How many s, p, d and f electrons does Ru¹⁷⁺ have?

Ru¹⁷⁺ (cobalt-like ruthenium) has 27 electrons and a fixed nucleus, with H = Σᵢ(−½∇ᵢ² − 44/rᵢ) + W (continuum, nonrelativistic, atomic units), where W sums 1/rᵢⱼ over 351 pairs. Let n count the electrons with orbital angular momentum l. Bound ⟨n⟩ in an exact ground state, of energy E.

Bounds are rounded outwards (lower ones down, upper ones up). The gap and percentages come from the printed numbers.

The Hartree–Fock determinant [Ar] 3d⁹ ²D gives E ≤ −4323. So for any number t, a lower bound L on H + tn gives, in the ground state, t⟨n⟩ ≥ L − E ≥ L + 4323. Smearing the 27 electrons to Gaussians of width s lowers their repulsion, and their difference from a screening charge (charges q shaped like exp(−r²/a²)) has a positive Coulomb energy. Dropping that square gives Onsager's inequality W ≥ Σᵢu(rᵢ) − D, with u(r) = maxₛ[Σq erf(r/√(a² + s²))/r − 1/(√(2π)s)] and D = ΣΣqq′/√(π(a² + a′²)). That leaves independent electrons, whose lowest levels we add up. At t = 0, (q, a) = (1.7, 0.034), (5.6, 0.097), (10.1, 0.25), (9.6, 0.41) gives D ≤ 1251.23 (the unrounded sum of self-energies near 33.9, 129, 163, 89.7 and cross terms near 105, 76.8, 44.8, 238, 144, 228). At a few radii, with one term for each Gaussian and the smeared electron's self-energy last, adding the terms as rounded:

r | best s | u(r) | screened charge 44 − ru
0.02 | 0.024 | 43 + 62 + 45 + 26 − 17 = 159 | 40.8
0.05 | 0.033 | 29.4 + 57.1 + 44.6 + 26.2 − 12.1 = 145.2 | 36.7
0.1 | 0.049 | 16.7 + 45.2 + 42.5 + 25.7 − 8.1 = 122.0 | 31.8
0.2 | 0.081 | 8.5 + 27.3 + 36.3 + 24.1 − 4.9 = 91.3 | 25.7
0.5 | 0.18 | 3.40 + 11.19 + 19.76 + 17.01 − 2.22 = 49.14 | 19.4
1 | 0.43 | 1.70 + 5.59 + 10.05 + 9.43 − 0.93 = 25.84 | 18.2

Lower bounds on the filled levels of −½∇² − 44/r + u are 1s² −815.03, 2s² −132.34, 2p⁶ −124.76, 3s² −37.26, 3p⁶ −34.15, 3d⁹ −28.33, so E ≥ −3177.69 − 1251.23 ≥ −4429. That gap, 106 or 2.5% of the upper bound's size, gets divided by t, so t can't be small, while a large t distorts the atom.

The term tn shifts every level of one l by t, so t > 0 bounds the count from below and t < 0 from above. Each time the screening is refitted and the levels are refilled. An l that the determinant leaves empty is only lowered. The table has the best t of a round series, and, if that gives information, a smaller and a larger one.

l | t | L | count
s | 50 | −4198 | ≥ 2.5
s | 100 | −3998 | ≥ 3.2
s | 200 | −3757 | ≥ 2.8
s | −15 | −4524 | ≤ 13.4
s | −30 | −4664 | ≤ 11.4
s | −70 | −5367 | ≤ 15.0
p | 15 | −4259 | ≥ 4.2
p | 30 | −4139 | ≥ 6.1
p | 70 | −3899 | ≥ 6.0
p | −10 | −4549 | ≤ 22.6
p | −20 | −4699 | ≤ 18.8
p | −50 | −5335 | ≤ 20.3
d | 10 | −4340 | ≥ −1.7 (no information)
d | 20 | −4285 | ≥ 1.9
d | 50 | −4282 | ≥ 0.8
d | −15 | −4574 | ≤ 16.8
d | −30 | −4769 | ≤ 14.9
d | −70 | −5449 | ≤ 16.1
f | −10 | −4429 | ≤ 10.6
f | −20 | −4435 | ≤ 5.6
f | −50 | −4832 | ≤ 10.2

With the s levels lowered by 30, (q, a) = (2, 0.035), (7, 0.11), (12.2, 0.32), (5.6, 1.2) gives D ≤ 1035.76 and, per electron, the lower bounds 1s² −855.18, 2s² −172.76, 2p⁶ −135.33, 3s² −74.35, 4s² −49.57, 3p⁶ −41.43, 5s² −40.69, 6s² −36.71, 3d³ −36.25, so H + tn ≥ −3627.83 − 1035.76 ≥ −4664. Compared with t = 0, the filling has 2 more in 4s, 2 more in 5s and 2 more in 6s, with 6 fewer in 3d. Hence the s count is ≤ (−4664 + 4323)/(−30) ≤ 11.4.

With the p levels lowered by 20, (q, a) = (1.7, 0.034), (6.3, 0.099), (10.7, 0.28), (8.2, 0.68) gives D ≤ 1083.33 and, per electron, the lower bounds 1s² −823.73, 2p⁶ −153.31, 2s² −140.76, 3p⁶ −59.44, 3s² −42.37, 4p⁶ −37.00, 3d³ −34.23, so H + tn ≥ −3614.91 − 1083.33 ≥ −4699. Compared with t = 0, the filling has 6 more in 4p, with 6 fewer in 3d. Hence the p count is ≤ (−4699 + 4323)/(−20) ≤ 18.8.

With the d levels lowered by 30, (q, a) = (1.8, 0.035), (6.1, 0.11), (9.8, 0.24), (9.2, 0.68) gives D ≤ 1086.54 and, per electron, the lower bounds 1s² −825.34, 2s² −140.03, 2p⁶ −132.82, 3d¹⁰ −63.91, 4d⁷ −44.99, so H + tn ≥ −3681.69 − 1086.54 ≥ −4769. Compared with t = 0, the filling has 1 more in 3d and 7 more in 4d, with 2 fewer in 3s and 6 fewer in 3p. Hence the d count is ≤ (−4769 + 4323)/(−30) ≤ 14.9.

Taking the best rows, and that each count lies between 0 and 27:

l | determinant | certified
s | 2 + 2 + 2 | 3.2 to 11.4
p | 6 + 6 | 6.1 to 18.8
d | 9 | 1.9 to 14.9
f | 0 | 0.0 to 5.6

The lower bounds account for 11.2 of the 27 electrons, or 41%. The table shows a positive mean count for s, p and d, and leaves that open for f.